Torsional levels of 3-hydroxyfuran

Let φ be the C(also bonded to H and O)–C–O–H dihedral angle of 3-hydroxyfuran (SMILES Oc1ccoc1). In cm⁻¹, on 2π-periodic functions,

H = −F d²/dφ² + V, F = 21.5, V = 309 − cos φ − 260 cos 2φ − 64 cos 3φ + 16 cos 4φ.

V was fitted to MP2/def2-TZVP energies along a relaxed scan (rms error 1 cm⁻¹), and F to the inverse reduced moment of inertia; the rounded numbers define H. Let E₀ < E₁ < … be the levels whose states are even in φ. Bound the ground level E₀ and the spacings above it, and find what they prove about the shape of 3-hydroxyfuran. All claims are about this model, not about experiment.

Bounds, including derived ones, the tabulated min U and any figure marked "at least", are rounded outwards (lower ones down, upper ones up). Percentages come from the printed numbers.

Between 0° and 180°, V peaks at 82° (598.4). The well at 0° has V = 0.00 and V″ = 1361.0, so its harmonic quantum is √(2·21.5·1361.0) = 241.92 and its harmonic ground level 120.96. The well at 180° has V = 130.00 and V″ = 207.00, so its harmonic quantum is √(2·21.5·207.00) = 94.35 and its harmonic ground level 177.18.

For any S(φ), Barta's inequality with exp S gives E₀ ≥ min U, where U = V − 21.5(S″ + S′²). A cosine series S makes U a polynomial in cos φ, whose minimum is checked by Sturm's theorem.

S = 2.96 cos φ gives U ≈ 214.8 + 62.6 cos φ − 165.8 cos 2φ − 64.0 cos 3φ + 16.0 cos 4φ, with the minima 63.6 at 0° and 63.6 at 161°.

S = 3.06 cos φ + 0.55 cos 2φ gives a U with the minima 111.33 at 17° and 111.51 at 180°.

S = 3.7991 cos φ + 0.5953 cos 2φ − 0.09222 cos 3φ gives a U with the minima 115.032 at 0°, 115.032 at 30° and 115.032 at 161°.

cosines in S | best min U found | distance to the upper bound 115.167080, relative to the zero-point energy 115 | time
1 | 63.6 | 45% | 80 ms
2 | 111.3 | 3.4% | 90 ms
3 | 115.03 | 0.12% | 100 ms
4 | 115.154 | 0.011% | 200 ms
6 | 115.16672 | 0.00031% | 400 ms

Excited levels need another argument. Keep cos mφ for m ≤ M. Within the omitted waves H ≥ 21.5m², and only the first 4 of them couple back, so a finite matrix bounds every level from below. That floor passes E₁ only from m ≈ √(190.3/21.5) = 3.0. The upper ends are Ritz values, and the results after this table use M = 12.

M | E₀ | E₁ | time
4 | [112.6, 118.8] | [190.20, 190.32] | 6 ms
6 | [115.13, 115.28] | [190.2548, 190.2615] | 7 ms
8 | [115.1668, 115.1683] | [190.256536, 190.256573] | 8 ms
10 | [115.167078, 115.167085] | [190.256542, 190.256544] | 9 ms
12 | [115.167079, 115.167080] | [190.256542, 190.256543] | 10 ms

In this table Barta's bound with 4 cosines is passed at M = 8. The lowest harmonic level, 120.96, is too high by at least 5.7.

With E₁ in [190.256542, 190.256543], the spacing E₁ − E₀ is 75.089 to 75.090. The same truncation works in the other sector, where the bounds are subtracted before rounding. Among sin mφ, the lowest level is 206.44 to 206.45 above E₀. E₀ is about 483.2 below the lowest peak, at 82°.

Which levels belong to the well at 180°? A Ritz vector's residual, over the certified distance to the neighbouring levels, bounds the error in any probability (Davis–Kahan), here by 8×10⁻⁵. The weights from 82° to 180°, with its symmetric images, are:

level | energy | weight
E₀ | [115.167079, 115.167080] | ≤ 0.001
E₁ | [190.256542, 190.256543] | ≥ 0.999

So E₁ is the first of these levels to lie mostly in that range, and it is below the well's rim, 598.4. That conformer of 3-hydroxyfuran is 75.089 to 75.090 cm⁻¹ above the ground level. Against the well at 0°, the minima alone would say 130.00, and the harmonic levels 56.22.

Gaps and ratios use the printed bounds unless stated. Intermediate decimals and uncertified values are each rounded from full precision, but the harmonic levels and the differences between wells use the printed ones.